Interstitial ordering on the pyrochlore lattice, with V₁, V₂, V₃′, W₁ and W₂

The infinite pyrochlore lattice has sites (0,0,0), (1,1,0), (1,0,1), (0,1,1), repeated with periods (2,2,0), (2,0,2) and (0,2,2), with metric R² = x² + y² + z². Each site has an occupation n = 0 or 1, and H = Σ V nᵢnⱼ + Σ W nᵢnⱼnₖ, counting each pair once, with couplings labelled by symmetry class. The particles model guest atoms in the octahedral sites of a spinel framework, ignoring any lower symmetry of the host. W₁ acts on every image of the equilateral triangle (0,0,0), (1,1,0), (1,0,1) (2 per site). W₂ acts on every image of the triangle (−1,−1,0), (0,0,0), (1,0,1) (6 per site).

class | R² | example | pairs per site
1 | 2 | (0,0,0) to (1,1,0) | 3
2 | 6 | (0,0,0) to (2,−1,1) | 6
3′ | 8 | (0,0,0) to (2,2,0), a site at its midpoint | 3

Bound the least energy per site E₀ at each filling θ from 0 to 1/3, for (V₁, V₂, V₃′, W₁, W₂) = (12, 2, 1, −5, −1).

With spatial averages θ = ⟨n⟩, P = ⟨nᵢnⱼ⟩ and T = ⟨nᵢnⱼnₖ⟩, the energy per site is E = 3V₁P₁ + 6V₂P₂ + 3V₃′P₃′ + 2W₁T₁ + 6W₂T₂. An inequality that holds in every state of a small cluster can be averaged over all the cluster's symmetry images. That makes it a linear constraint on these moments in any configuration, periodic or not. Below, a, b, c, … are the values on a cluster's sites, in order, and brackets give the classes of their pairs. Coexisting domains of two structures attain the chord between their points (θ, E). Kanamori's method proves a chord to be E₀ by writing E minus the chord as a sum of nonnegative terms.

For (12, 2, 1, −5, −1), E = 36P₁ + 12P₂ + 3P₃′ − 10T₁ − 6T₂. A search of periodic cells suggests these structures, with moments (θ, P₁, P₂, P₃′, T₁, T₂):
I: the empty lattice; (0, 0, 0, 0, 0, 0); E = 0
II: particles only at (1,1,−4), (3,1,−2), (1,3,−2), (0,0,0), (5,1,0), (3,3,0), (1,5,0), (−2,3,1), (5,3,2), (3,5,2), (3,0,3), (0,3,3), (−1,−1,4), (2,3,5), with periods (6,6,0), (6,0,6), (0,6,6) (108-site cell); (7/54, 0, 0, 0, 0, 0); E = 0
III: particles only at (0,0,0), (5,1,0), (3,3,0), (1,5,0), (0,3,3), with periods (2,0,2), (2,6,−4), (−2,6,4) (36-site cell); (5/36, 0, 0, 1/108, 0, 0); E = 1/36
IV: particles only where 3x + z ≡ 1 mod 6 (12-site cell); (1/6, 0, 0, 1/18, 0, 0); E = 1/6
V: particles only where x + y − z ≡ 2 mod 4 (4-site cell); (1/4, 0, 0, 1/4, 0, 0); E = 3/4
VI: particles only where 3x + z ≡ 1, 3 mod 6 (12-site cell); (1/3, 1/18, 1/18, 2/9, 0, 0); E = 10/3

On the equilateral triangle a (0,0,0), b (1,1,0), c (1,0,1) [all pairs in class 1; abc in T₁], ⟨ab(1−c) + ac(1−b) + bc(1−a)⟩ = 3P₁ − 3T₁, so L₁ = P₁ − T₁ ≥ 0.
On the triangle a (−1,−1,0), b (0,0,0), c (1,0,1) [ab, bc in class 1; abc in T₂], ⟨ab(1−c) + bc(1−a)⟩ = 2P₁ − 2T₂, so L₂ = P₁ − T₂ ≥ 0.
Chord I–II is exact, as E = 10L₁ + 6L₂ + 20P₁ + 12P₂ + 3P₃′ ≥ 0.
On a (2,1,−1), b (1,2,−1), c (0,0,0), d (1,1,0), e (2,2,0), f (1,0,1), g (0,1,1) [ab, ad, ae, bd, be, cd, cf, cg, de, df, dg, fg in class 1; ac, af, bc, bg, ef, eg in 2; ag, bf, ce in 3′], the integer N = a+b+c+d+e+f+g has ⟨N⟩ = 7θ and ⟨N²⟩ = 7θ + 24P₁ + 12P₂ + 6P₃′, so (N−1)(N−2) ≥ 0 gives L₃ = 1 − 7θ + 12P₁ + 6P₂ + 3P₃′ ≥ 0.
Chord II–III is not proved: E − (3θ − 3/7) = 10L₁ + 6L₂ + (3/7)L₃ + (104/7)P₁ + (66/7)P₂ + (12/7)P₃′ ≥ 0 falls 5/126 short.
Chord III–IV is not proved: E − (5θ − 5/7) = 10L₁ + 6L₂ + (5/7)L₃ + (80/7)P₁ + (54/7)P₂ + (6/7)P₃′ ≥ 0 falls 1/21 short, at moments (1/7, 0, 0, 0, 0, 0) for which no structure was found.
Chord IV–V is exact, as E − (7θ − 1) = 10L₁ + 6L₂ + L₃ + 8P₁ + 6P₂ ≥ 0.
On the tetrahedron a (−1,−1,0), b (0,0,0), c (1,0,1), d (0,1,1) [ab, bc, bd, cd in 1; ac, ad in 2; abc, abd in T₂; bcd in T₁], L₄ = ⟨acd(1−b) + (1−a)(1−b)(1−c)(1−d)⟩ = 1 − 4θ + 4P₁ + 2P₂ − T₁ − 2T₂ ≥ 0.
On the regular tetrahedron a (0,0,0), b (1,1,0), c (1,0,1), d (0,1,1), add these lines, whose means follow the arrows:
  −4(a + b + c + d) → −16θ
  4(ab + ac + ad + bc + bd + cd) → 24P₁
  −3(abc + abd + acd + bcd) → −12T₁
Over 2⁴ states the least sum is −4, so L₅ = 1 − 4θ + 6P₁ − 3T₁ ≥ 0.
On a (2,1,−1), b (1,2,−1), c (0,0,0), d (1,1,0), e (2,2,0), f (1,0,1), g (0,1,1), add:
  −2(a + b + c + e + f + g) − 3d → −15θ
  2(ad + bd + cd + de + df + dg) + ab + ae + be + cf + cg + fg → 18P₁
  ac + af + bc + bg + ef + eg → 6P₂
  ag + bf + ce → 3P₃′
  −(abd + ade + bde + cdf + cdg + dfg) → −6T₁
  −(acd + adf + bcd + bdg + def + deg) → −6T₂
Over 2⁷ states the least sum is −3, so L₆ = 1 − 5θ + 6P₁ + 2P₂ + P₃′ − 2T₁ − 2T₂ ≥ 0.
Chord V–VI is exact, as E − (31θ − 7) = 3L₄ + L₅ + 3L₆ + 2T₁ + 6T₂ ≥ 0.

So at chemical potential μ the ground state has θ = 1/4 for 7 < μ < 31. This leaves out the structures next to an unproved chord. A linear program at fixed θ also bounds E₀, starting from the range that the one-site moment leaves each term alone (Fréchet's inequalities). The table gives its bound at the θ of II, III, IV, V and VI as larger clusters are admitted, and the worst gap there, relative to the 35/16 by which V beats a random arrangement with the same θ, which has E = 47/16.

θ | 7/54 | 5/36 | 1/6 | 1/4 | 1/3 | gap
each term alone (Fréchet) | −56/27 | −20/9 | −8/3 | −4 | −16/3 | 396%
plus L on ≤ 3 sites | 0 | 0 | 0 | 0 | 0 | 152%
plus L on ≤ 4 sites | 0 | 0 | 0 | 0 | 8/3 | 34%
plus L on ≤ 7 sites | 0 | 0 | 1/6 | 3/4 | 10/3 | 1.3%

The searches whose results were kept took 2 s.